Foreseeing from small pieces where a 2-RDM bound needs help: one Si–C σ bond and two Si–H σ bonds of the molecule C1=NC[SiH2]N1 with its Si–H10 bond stretched to 3.20 Å

The molecule C₂H₆N₂Si (SMILES C1=NC[SiH2]N1, with its heavy atoms numbered from the left), with its Si–H10 bond stretched from 1.46 to 3.20 Å. Bond lengths in Å: C3–Si 1.92; Si–H9 1.46. We keep 6 electrons in 6 localized RHF/6-31G orbitals, and freeze the other 40. Filled in the mean field: 1 = σ(C3–Si), 2 = σ(Si–H9), 3 = σ(Si–H10). Empty: 4 = σ*(Si–H10), 5 = σ*(C3–Si), 6 = σ*(Si–H9).

H = Σ h_pq E_pq + ½ Σ (pq|rs)(E_pq E_rs − δ_qr E_ps), where E_pq = a_p†a_q + b_p†b_q, and a and b annihilate up and down electrons. Our bounds are for this finite model, defined by these rounded integrals, with h_pq = h_qp, (pq|rs) = (qp|rs) = (rs|pq) and all others zero. Repulsion integrals under 12 were replaced by their mean field. All energies are in millihartree.
h11 = −2158, h22 = −2143, h33 = −1476, h44 = −1476, h55 = −1437, h66 = −1457, h12 = −76, h13 = −26, h14 = 9, h15 = 80, h16 = −37, h23 = −14, h24 = 3, h25 = 71, h26 = −60, h34 = −215, h35 = 54, h36 = −62, h45 = −26, h46 = −68, h56 = 38
(11|11) = 577, (11|22) = 271, (11|33) = 197, (11|44) = 255, (11|55) = 479, (11|66) = 284, (22|22) = 564, (22|33) = 205, (22|44) = 253, (22|55) = 281, (22|66) = 506, (33|33) = 370, (33|44) = 333, (33|55) = 203, (33|66) = 214, (44|44) = 343, (44|55) = 258, (44|66) = 260, (55|55) = 440, (55|66) = 288, (66|66) = 490
(14|14) = 13, (15|15) = 111, (16|16) = 15, (24|24) = 17, (25|25) = 17, (26|26) = 125, (34|34) = 127, (36|36) = 18, (45|45) = 18, (46|46) = 19, (56|56) = 18
(11|14) = −19, (11|15) = 66, (11|16) = −20, (11|24) = −13, (11|25) = −36, (11|26) = 42, (11|34) = 70, (11|35) = −35, (11|46) = −32, (11|56) = −27, (22|14) = −13, (22|15) = −47, (22|16) = 36, (22|23) = −16, (22|24) = −19, (22|26) = −71, (22|34) = 72, (22|36) = 53, (22|45) = 31, (33|14) = 18, (33|15) = −27, (33|24) = 21, (33|26) = 24, (33|34) = −68, (33|36) = −20, (33|46) = 26, (33|56) = 13, (44|14) = 13, (44|15) = −35, (44|23) = 12, (44|24) = 14, (44|26) = 37, (44|34) = −16, (55|15) = 55, (55|16) = −15, (55|25) = −22, (55|26) = 41, (55|34) = 69, (55|35) = −26, (55|46) = −23, (55|56) = −16, (66|15) = −43, (66|16) = 28, (66|23) = −13, (66|26) = −76, (66|34) = 68, (66|36) = 47, (66|45) = 21
(12|26) = 15, (13|15) = −15, (15|16) = −15, (15|34) = −16, (15|56) = −14, (23|26) = 24, (24|46) = 13, (25|56) = 14, (26|34) = 15, (26|36) = −13, (34|36) = 27, (34|46) = −19

We want to raise a lower bound on the energy E of the lowest singlet. In a large molecule, trying every condition would be too slow. Can small pieces of it, as in the method of increments, tell us which to add? The variational 2-RDM (two-electron reduced density matrix) lower bound, or bootstrap, is a semidefinite program. Its unknowns are the one- and two-body moments (expectation values), and it minimizes ⟨H⟩ under conditions that the true state meets. The moments that it finds, the minimizer, need not be those of any state. They can be taken real, and averaged over spin rotations. We start with the sum rules ⟨N⟩ = 6, ⟨E_pq N⟩ = 6⟨E_pq⟩ and ⟨S²⟩ = 0, and with ⟨O†O⟩ ≥ 0 for every O that removes two electrons (the P condition), adds two (Q) or moves one (G). At each step we try several further conditions, and keep the cheapest that gains at least three quarters as much as the best.

For orbital 1, say, α1 = a1†a1, β1 = b1†b1, α1′ = 1 − α1, n1 = E11, and m1 = 2 − n1. A configuration lists the number of electrons in each orbital. The upper bound comes from a truncated configuration-interaction (CI) trial state, here multireference CISD (up to two electrons moved from 222000 or 220200), at −7432.945. Its main configurations, with their weights rounded down, are 222000 81.4%, 220200 13.8%, 220101 1.9%, 202002 0.71%, 221100 0.68%, 022020 0.54%. We build several such states with the help of full CI, which is affordable here, and pick one with a small error. Full CI also guides the search, by showing how much is left to gain. Numbers are computed in floating point unless they are called proved. Proved bounds are rounded outwards. Unproved energies and gains can be off by 1 in their last digit, as we round them so that they add up. Working uses the printed numbers, an expectation value given without working uses the unrounded moments, and a 0 may be a small number rounded.

We group each empty orbital with the filled one with which it has the largest exchange integral (pq|pq), which gives {1,5}, {2,6} and {3,4}. A piece is a few of these groups, with the other orbitals frozen at their mean-field occupations. P, Q and G are exact for two electrons or two holes, so the error starts with pairs of groups. We compare them with the lowest singlet of each such piece that has two to four empty orbitals.
piece | filled orbitals | largest integral that excites both | gap
{1,2,5,6} | σ(C3–Si) and σ(Si–H9) | none | 0.157
{1,3,4,5} | σ(C3–Si) and σ(Si–H10) | (15|34) = −16 | 0.523
{2,3,4,6} | σ(Si–H9) and σ(Si–H10) | (26|34) = 15 | 0.519
If these errors simply added, the whole bound's would be 1.199.

Step 1. P, Q and G give −7436.756, which leaves a gap of 3.811. We show a few of the moments, rounded, in units of 10⁻⁴. We mostly pick ones that differ a lot from the trial state's, or that a test below depends on.
moment | meaning | trial state | minimizer
m1m3 | holes in σ(C3–Si) times holes in σ(Si–H10) | 51 | 204
m1n4 | holes in σ(C3–Si) times electrons in σ*(Si–H10) | 62 | 223
m3n4 | holes in σ(Si–H10) times electrons in σ*(Si–H10) | 6128 | 6291
m3n5 | holes in σ(Si–H10) times electrons in σ*(C3–Si) | 61 | 240
n4n5 | electrons in σ*(Si–H10) times electrons in σ*(C3–Si) | 50 | 221
E51² | a pair from σ(C3–Si) to σ*(C3–Si) | −1560 | −1750
E62² | a pair from σ(Si–H9) to σ*(Si–H9) | −1774 | −1918
Against the trial state, the minimizer changes the terms of H that move no electrons by +8.68. Among the others, it saves most on moving a pair from σ(C3–Si) to σ*(C3–Si) (−2.11), then a pair from σ(Si–H9) to σ*(Si–H9) (−1.80), then an electron from σ*(Si–H10) to σ*(Si–H9) (−1.51).
With K = n4 + n5 + n6 electrons excited, ⟨K(K − 1)⟩/⟨K⟩ would be 1 for double excitations alone. It is 1.03 in the trial state and 1.21 in the minimizer, whose excitations come in larger bunches.

To find the numbered tests, we scan thousands of simple inequalities at the minimizer, and pick a few that it breaks, favouring short ones with a large estimated gain.

Erdahl's T1 condition is ⟨O†O + OO†⟩ ≥ 0 for any sum O of products of three annihilators. The three-body terms cancel.
(1) This tests the amplitude for moving an electron from σ*(Si–H10) to σ*(Si–H9) with the T1 operators u = a3a4a5, v = a2a3a5 and w = a3a5a6, writing (u,v) for ⟨u†v + vu†⟩.
(u,u) = ⟨α3α4α5 + α3′α4′α5′⟩ = ⟨α3′ − α3′α4 − α3′α5 + α4α5⟩ = 1724 − 1594 − 61 + 54 = 123
(v,v) = ⟨α2α3α5 + α2′α3′α5′⟩ = ⟨α5 + α2′α3′ − α2′α5 − α3′α5⟩ = 97 + 37 − 31 − 61 = 42
(w,w) = ⟨α3α5α6 + α3′α5′α6′⟩ = ⟨α3′ − α3′α5 − α3′α6 + α5α6⟩ = 1724 − 61 − 155 + 30 = 1538
(u,v) = ⟨a4†a2α3′ − a4†a2α5⟩ = 18 − (−14) = 32
(u,w) = ⟨a6†a4α3′ − a6†a4α5⟩ = 433 − (−11) = 444
(v,w) = ⟨−a6†a2α3′ + a6†a2α5⟩ = −(−31) + (−2) = 29
For O = 7u − 3v − 2w, (O,O) = 49(123) + 9(42) + 4(1538) − 42(32) − 28(444) + 12(29) = −871, which is impossible. The trial state gives 738.

T2 is like T1, but for products of a creator followed by two annihilators. Braces limit O to some orbitals. Doublet or quartet limits O to that spin. We can ask that a few orbitals have a positive reduced density matrix, with only the electron numbers and spins that the other orbitals can complete. Its higher moments are new unknowns, shared with any other condition on those orbitals.
A condition's cost is its number of Lagrange multipliers: one for an equation or inequality, and r(r + 1)/2 for each spin block with r rows, which makes 2034 for P, Q and G. Its gain is the rise in the bound when we add it and solve again. Its gain in its piece is defined in the same way, for the piece made of its own orbitals, with the conditions kept so far that lie there.
condition | cost | gain in its piece | gain
quartet T2 on {1,2,5,6} | 300 | 0.155 | 0.207
quartet T2 on {1,3,4,5} | 300 | 0.514 | 0.357
quartet T2 on {2,3,4,6} | 300 | 0.514 | 0.456
density matrix of {1,2,5,6} | 860 | 0.157 | 0.704
density matrix of {1,3,4,5} | 860 | 0.523 | 0.672
density matrix of {2,3,4,6} | 860 | 0.519 | 0.736
We keep the density matrix of {2,3,4,6}, and the gap falls to 3.075.

Step 2.
moment | meaning | trial state | minimizer
m1n4 | holes in σ(C3–Si) times electrons in σ*(Si–H10) | 62 | 244
m1n5 | holes in σ(C3–Si) times electrons in σ*(C3–Si) | 268 | 353
m3n5 | holes in σ(Si–H10) times electrons in σ*(C3–Si) | 61 | 228
n4n5 | electrons in σ*(Si–H10) times electrons in σ*(C3–Si) | 50 | 222
E51² | a pair from σ(C3–Si) to σ*(C3–Si) | −1560 | −1745

The negative eigenvalues of the whole T1 matrix, over spin orbitals, add up to −1386 in those units, with most weight on products of the orbitals 345 (9%), 126 (9%), 145 (8%) and 236 (7%). Those of T2 add up to −5555, led by 4†35 (3%), 1†34 (3%), 3†15 (3%) and 3†14 (3%).

(2) This tests the amplitude for moving an electron from σ(C3–Si) to σ*(Si–H10) with the T1 operators u = a1a3a5, v = a1a3a6 and w = a3a4a5.
(u,u) = ⟨α1α3α5 + α1′α3′α5′⟩ = ⟨α5 + α1′α3′ − α1′α5 − α3′α5⟩ = 1
(v,v) = ⟨α1α3α6 + α1′α3′α6′⟩ = ⟨α6 + α1′α3′ − α1′α6 − α3′α6⟩ = 108
(w,w) = ⟨α3α4α5 + α3′α4′α5′⟩ = ⟨α3′ − α3′α4 − α3′α5 + α4α5⟩ = 126
(u,v) = ⟨a6†a5 − a6†a5α1′ − a6†a5α3′⟩ = −19
(u,w) = ⟨a4†a1α3′ − a4†a1α5⟩ = 25
(v,w) = ⟨−a4†a5†a6a1⟩ = 8
For O = 7u + v − w, (O,O) = 49(1) + 108 + 126 + 14(−19) − 14(25) − 2(8) = −349, which is impossible. The trial state gives 205.

T2′ extends T2 by letting each of its two squares add its own single annihilators, on any of the same orbitals, to O.
condition | cost | gain in its piece | gain
T1 on {2,3,4,6} | 220 | 0.000 | 0.000
quartet T2 on {1,2,5,6} | 300 | 0.155 | 0.159
density matrix of {1,2,5,6} | 860 | 0.157 | 0.648
density matrix of {1,3,4,5} | 860 | 0.523 | 0.673
T2′ on {1,3,4,5} | 2928 | 0.523 | 0.450
We keep the density matrix of {1,3,4,5}, and the gap falls to 2.402.

Step 3.
moment | meaning | trial state | minimizer
m1m2 | holes in σ(C3–Si) times holes in σ(Si–H9) | 1 | 102
m1n4 | holes in σ(C3–Si) times electrons in σ*(Si–H10) | 62 | 143
m1n5 | holes in σ(C3–Si) times electrons in σ*(C3–Si) | 268 | 331
n5n6 | electrons in σ*(C3–Si) times electrons in σ*(Si–H9) | 4 | 108
E51² | a pair from σ(C3–Si) to σ*(C3–Si) | −1560 | −1720

(3) This tests the amplitude for moving an electron from σ*(C3–Si) to σ*(Si–H9) with the T1 operators u = a1a4a5 and v = a1a4a6.
(u,u) = ⟨α1α4α5 + α1′α4′α5′⟩ = ⟨α1′ − α1′α4 − α1′α5 + α4α5⟩ = 95 − 37 − 84 + 28 = 2
(v,v) = ⟨α1α4α6 + α1′α4′α6′⟩ = ⟨α1′ − α1′α4 − α1′α6 + α4α6⟩ = 95 − 37 − 28 + 24 = 54
(u,v) = ⟨−a6†a5α1′ + a6†a5α4⟩ = −(−13) + 18 = 31
For O = 3u − v, (O,O) = 9(2) + 54 − 6(31) = −114, which is impossible. The trial state gives 37.

condition | cost | gain in its piece | gain
T1 on {1,3,4,5} | 220 | 0.000 | 0.000
quartet T2 on {2,3,4,6} | 300 | 0.000 | 0.000
density matrix of {1,2,5,6} | 860 | 0.157 | 0.650
T2′ on {1,2,5,6} | 2928 | 0.157 | 0.278
T2′ on {2,3,4,6} | 2928 | 0.000 | 0.000
We keep the density matrix of {1,2,5,6}, and the gap falls to 1.752.

In one more step we solve with 5 conditions, but find none that narrows the gap, so we stop.

At two of the three steps, a condition with the largest gain in its piece also gained most in the whole. But at two of those steps it shared that largest gain with one that did worse in the whole. These three additions cost 2580. Leaving out each addition in turn would lose 0.766, 0.675 and 0.650. For comparison, P, Q and G would leave 1.287 with all of T1 at a cost of 2695, or 0.879 with all of T2′ at a cost of 30201.

For the conditions that we kept, the Lagrange multipliers write H as a constant plus terms with nonnegative expectation values (a sum-of-squares certificate, too long to print). Rounding them and the trial state, checking in exact arithmetic and rounding the result outwards proves −7434.698 ≤ E ≤ −7432.945.
Evaluating the certificate in the trial state shows where the remaining gap is, rounded so as to add up: 0.158 in P, 0.402 in Q, 0.423 in G, 0.231 in the density matrix of {2,3,4,6}, 0.266 in the density matrix of {1,3,4,5} and 0.272 in the density matrix of {1,2,5,6}. Full CI gives −7433.788, so 0.843 of the gap is the trial state's own error.